Weighted cluster bounds for the Kondo lattice model on the simple cubic lattice at n = 1

Spin-½ electrons move on an infinite three-dimensional lattice. Each site i also has a localized spin ½, labelled i′. The bond vectors, in the lattice basis, are (1,0,0), (0,1,0), (0,0,1). Each site has six bonds.

  H = −Σ_bonds t T_ij + Σ_sites J_K S_i·S_i′,

with T_ij = Σ_σ (c†_iσ c_jσ + h.c.) and S_i the spin at i. Here t = 1 and J_K = 0.5. There is n = 1 electron per site, and e is the ground-state energy per site. How well do clusters of 2 to 6 sites, and stars, bound e from below?

Bounds are rounded outwards (lower ones down, upper ones up), and levels are rounded down unless marked “about”. Gaps and percentages come from the printed numbers.

Single bonds. Sharing each site's terms equally among its bonds writes H as a sum of two-site operators h.
  3 per cell: h = −T_12 + (1/12)(S_1·S_1′ + S_2·S_2′). With N = 0 to 4 electrons the lowest levels are 0, −1/48 − (1/24)√601 ≥ −1.0424, −2.0014, −1/48 − (1/24)√601 ≥ −1.0424 and 0.
The minima add, so e ≥ 3 × (−2.0014) = −6.0042.

Stars. Give each site its own terms and half of each of its bonds. Its neighbours then enter through a single orbital 2, with hopping ½√(Σt²).
  Σt² = 6 × 1², so h = −√1.5 T_12 + 0.5 S_1·S_1′, with lowest levels 0, −0.1875 − 0.0625√393 ≥ −1.4266, −2.4602, −0.1875 − 0.0625√393 ≥ −1.4266 and 0 for N = 0 to 4.
So e ≥ −2.4602.

Upper bounds come from trial states. Uncorrelated sites, filled at random so as to minimize just the on-site terms, have energy −0.375. A Fermi sea among frozen local spins (a net spin of 0.48 per site) gives e ≤ −2.0048. Separate rods holding 1/2 of the bonds, in matrix-product states of bond dimension 50, give e ≤ −1.4481. A gap is the distance from a lower bound to −2.0048, relative to the energy −0.375 + 2.0048 = 1.6298 gained over the uncorrelated sites.

Anderson's clusters. Averaging a ground state over the lattice's symmetries keeps its energy and gives equivalent terms equal means. So if a cluster operator h has the same total coefficient, for each type of term, as one cell of H, then e = ⟨h⟩, which is at least the lowest level λ of h over all sectors of particle number and Sᶻ. Particle–hole symmetry makes a chemical potential unnecessary. A cluster's means refer to the lowest state of h, or to a mixture if there are several. The table gives the lower bound on e when each total is shared equally, and when the shares are optimized. Sites are named by position, so 100 is the site at (1,0,0).
row | sites | shape | bonds | largest sector | equal weights | optimized | gap | seconds
(a) | 000 001 010 | path | 2 | 56 | −4.3305 | −4.2486 | 138% | 0.1
(b) | 000 001 010 011 | 4-ring | 4 | 346 | −3.1303 | −3.1303 | 69% | 0.1
(c) | 000 001 010 100 | star | 3 | 346 | −3.6090 | −3.4714 | 90% | 0.3
(d) | 000 001 010 011 100 | 4-ring, one dangling site | 5 | 2252 | −3.4146 | −3.0875 | 66% | 4
(e) | 001 010 011 012 021 | star | 4 | 2252 | −3.1837 | −3.0086 | 62% | 2
(f) | 000 001 010 011 100 101 | two 4-rings | 7 | 15184 | −3.2910 | −3.0660 | 65% | 67
(g) | 001 010 011 012 021 111 | star | 5 | 15184 | −2.8948 | −2.6929 | 42% | 59
With equal weights (d), (e) and (f) each lose to some smaller cluster. At equal size, optimized (e) beats (d) and (g) beats (f) despite having fewer bonds. No row reaches the star bound.

Number the sites as listed, from 1. Row (a) has bonds 12 13. Its optimized weights round to
  h = −3(T_12 + T_13)/2 + 0.5 S_1·S_1′.
With 0, 1, 2, … electrons the lowest levels are about 0.00, −2.32, −4.249, −4.249, −4.249, −2.32, 0.00. The proved minimum gives e ≥ −4.2486.

Row (c) has bonds 12 13 14. Its optimized weights round to
  h = −3(T_12 + T_13 + T_14)/3 + 0.5 S_1·S_1′.
The levels are about 0.00, −1.93, −3.471, −3.471, −3.471, −3.471, −3.471, −1.93, 0.00. The proved minimum gives e ≥ −3.4714.

Row (d) has bonds 12 13 15 24 34. Its optimized weights round to
  h = −1.51(T_12 + T_13)/2 − 0.1 T_15 − 1.39(T_24 + T_34)/2 + 0.28 S_1·S_1′ + 0.22 S_4·S_4′.
The levels are about 0.00, −1.52, −2.92, −3.068, −3.087, −3.087, −3.087, −3.068, −2.92, −1.52, 0.00. The proved minimum gives e ≥ −3.0875.

Row (e) has bonds 13 23 34 35. In its certificate, h is the sum over rows of the coefficient times the average of the operators.
operators | equal share | mean at equal shares (uncertified) | optimized coefficient, rounded
S_i·S_i′, total 0.5:
  S_1·S_1′, S_2·S_2′, S_4·S_4′, S_5·S_5′ | 4/5 | −0.46 | 0
  S_3·S_3′ | 1/5 | −0.01 | 0.5
The terms that leave no choice add −3(T_13 + T_23 + T_34 + T_35)/4.
The levels are about 0.00, −1.70, −3.009, −3.009, −3.009, −3.009, −3.009, −3.009, −3.009, −1.70, 0.00. The proved minimum gives e ≥ −3.0086. Equal weights let ⟨S_3·S_3′⟩ exceed ⟨S_1·S_1′⟩ by 0.45, and the optimum brings both to about −0.04.

Reweighting (e) gains 0.1751, or 15% of its gap at equal weights.

The gap 1.0038 of (e) splits among the terms of H by the difference of their uncertified means:
term | coefficient per site | mean in the bound | in the best trial state | part of the gap
T_ij | −3 | 0.997 | 0.667 | 0.990
S_i·S_i′ | 0.5 | −0.036 | −0.008 | 0.014

Result: −2.4602 ≤ e ≤ −2.0048, a gap of 28%. The lower bound comes from the stars, as worked above.